Rydberg blockade on a king's graph with vacancies (10 atoms), at detuning Δ = 0

10 atoms sit on a square grid of spacing 1 (dots are empty):
  1  2  3  4
  5  .  6  .
  7  8  9 10
A radius of 1.6 blockades 16 pairs: 1–2, 1–5, 2–3, 2–5, 2–6, 3–4, 3–6, 4–6, 5–7, 5–8, 6–8, 6–9, 6–10, 7–8, 8–9, 9–10. No such pair may be doubly excited. In units of half the Rabi frequency, H = −Σ σˣᵢ − Δk on the allowed configurations, where k counts excited atoms and Δ = 0. Bound the lowest energy E₀.

Bounds, including those on Hψ/ψ, ⟨k⟩ and the cliques' levels, are rounded outwards (lower ones down, upper ones up). Widths come from the printed bounds.

Keeping the blockade only inside the cliques {1,2}, {3,4}, {5,7,8}, {6,9,10} enlarges the space, which can only lower the energy. Each clique is then a superatom whose drive grows as √size, with lowest level −√3 > −1.733 and −√2 > −1.415, so E₀ ≥ −2×1.733 − 2×1.415 = −6.296.

Off-diagonal elements are ≤ 0, so E₀ ≥ min Hψ/ψ for any ψ > 0 (Barta). The N(k) configurations with k excitations leave at most F(k) atoms free to be excited. Take ψ = 0.63ᵏ. Then Hψ/ψ (last column) is lowest for an excited set that leaves the most free:
k | N | such a set | its free atoms | F | −k/0.63 − 0.63F ≥
0 | 1 | {} | {1…10} | 10 | −6.3
1 | 10 | {1} | {3,4,6…10} | 7 | −6
2 | 29 | {1,7} | {3,4,6,9,10} | 5 | −6.33
3 | 29 | {1,3,7} | {9,10} | 2 | −6.03
4 | 9 | {1,3,7,9} | {} | 0 | −6.35
So this ψ gives E₀ ≥ −6.35. From above, ψ = 0.6ᵏ weights the rows by N×0.36ᵏ ≈ 1, 3.60, 3.76, 1.35, 0.151. The unrounded weights give ⟨k⟩ ≥ 1.600, so E₀ ≤ −(2/0.6)⟨k⟩ ≤ −5.33.

Now let ψ be any function of k. Barta gives E₀ ≥ −6.17 if every ratio r(k) = ψ(k+1)/ψ(k) has F(k)r(k) ≤ 6.17 − k/r(k−1). Rounding each down:
  r(0) = 6.17/10 → 0.617
  r(1) = (6.17 − 1/0.617)/7 → 0.649
  r(2) = (6.17 − 2/0.649)/5 → 0.617
  r(3) = (6.17 − 3/0.617)/2 → 0.653
and finally 6.17 − 4/0.653 ≈ 0.044 ≥ 0. This is a tridiagonal eigenproblem with squared off-diagonals (k+1)F(k) = 10, 14, 15, 8. Rayleigh's upper bound replaces F(k) by its mean (k+1)N(k+1)/N(k), giving 10, 2²×29/10 ≈ 11.6, 3²×29/29 ≈ 9.00, 4²×9/29 ≈ 4.97.

Or each excited atom brings its own factor:
atoms | neighbours | factor | true occupation ≈
1, 7 | 1: {2,5} | 0.67 | 0.29
4, 10 | 4: {3,6} | 0.67 | 0.30
3, 9 | 3: {2,4,6} | 0.67 | 0.15
2, 8 | 2: {1,3,5,6} | 0.67 | 0.13
5 | 5: {1,2,7,8} | 0.33 | 0.05
6 | 6: {2,3,4,8,9,10} | 0.33 | 0.02
Of the 78 configurations, none is worse than the first of these three:
  {5,6} excited, none free: −2/0.33 ≥ −6.061
  {5} excited, {3,4,6,9,10} free: −1/0.33 − 4×0.67 − 0.33 ≥ −6.041
  none excited, all free: −8×0.67 − 2×0.33 ≥ −6.020
So E₀ ≥ −6.061, against −6.35 with one factor.

Barta's and Rayleigh's bounds, each optimized separately, with parameters counted after symmetry and widths relative to the 5.5266 that driving provably gains:
  ψ(k), from the two tridiagonal eigenvalues (4 parameters): [−6.1645, −5.3563], 15%
  a factor per excited atom (6 parameters): [−6.0001, −5.5139], 8.8%
  × a function of k (9 parameters): [−5.7630, −5.5173], 4.4%
  × a factor per free atom (13 parameters): [−5.5799, −5.5261], 0.97%
  × pair factors at distance 2 in the blockade graph (23 parameters): [−5.5559, −5.5264], 0.53%
  eigenvector (all 78 configurations): [−5.5267, −5.5266]

Eigenvectors also give E₀ ≥ −5.1027 at Δ = −0.25 and −5.9985 at 0.25. By concavity in Δ, the ground state's ⟨k⟩ lies between 4(5.5266 − 5.1027) = 1.6956 and 4(5.9985 − 5.5266) = 1.8876.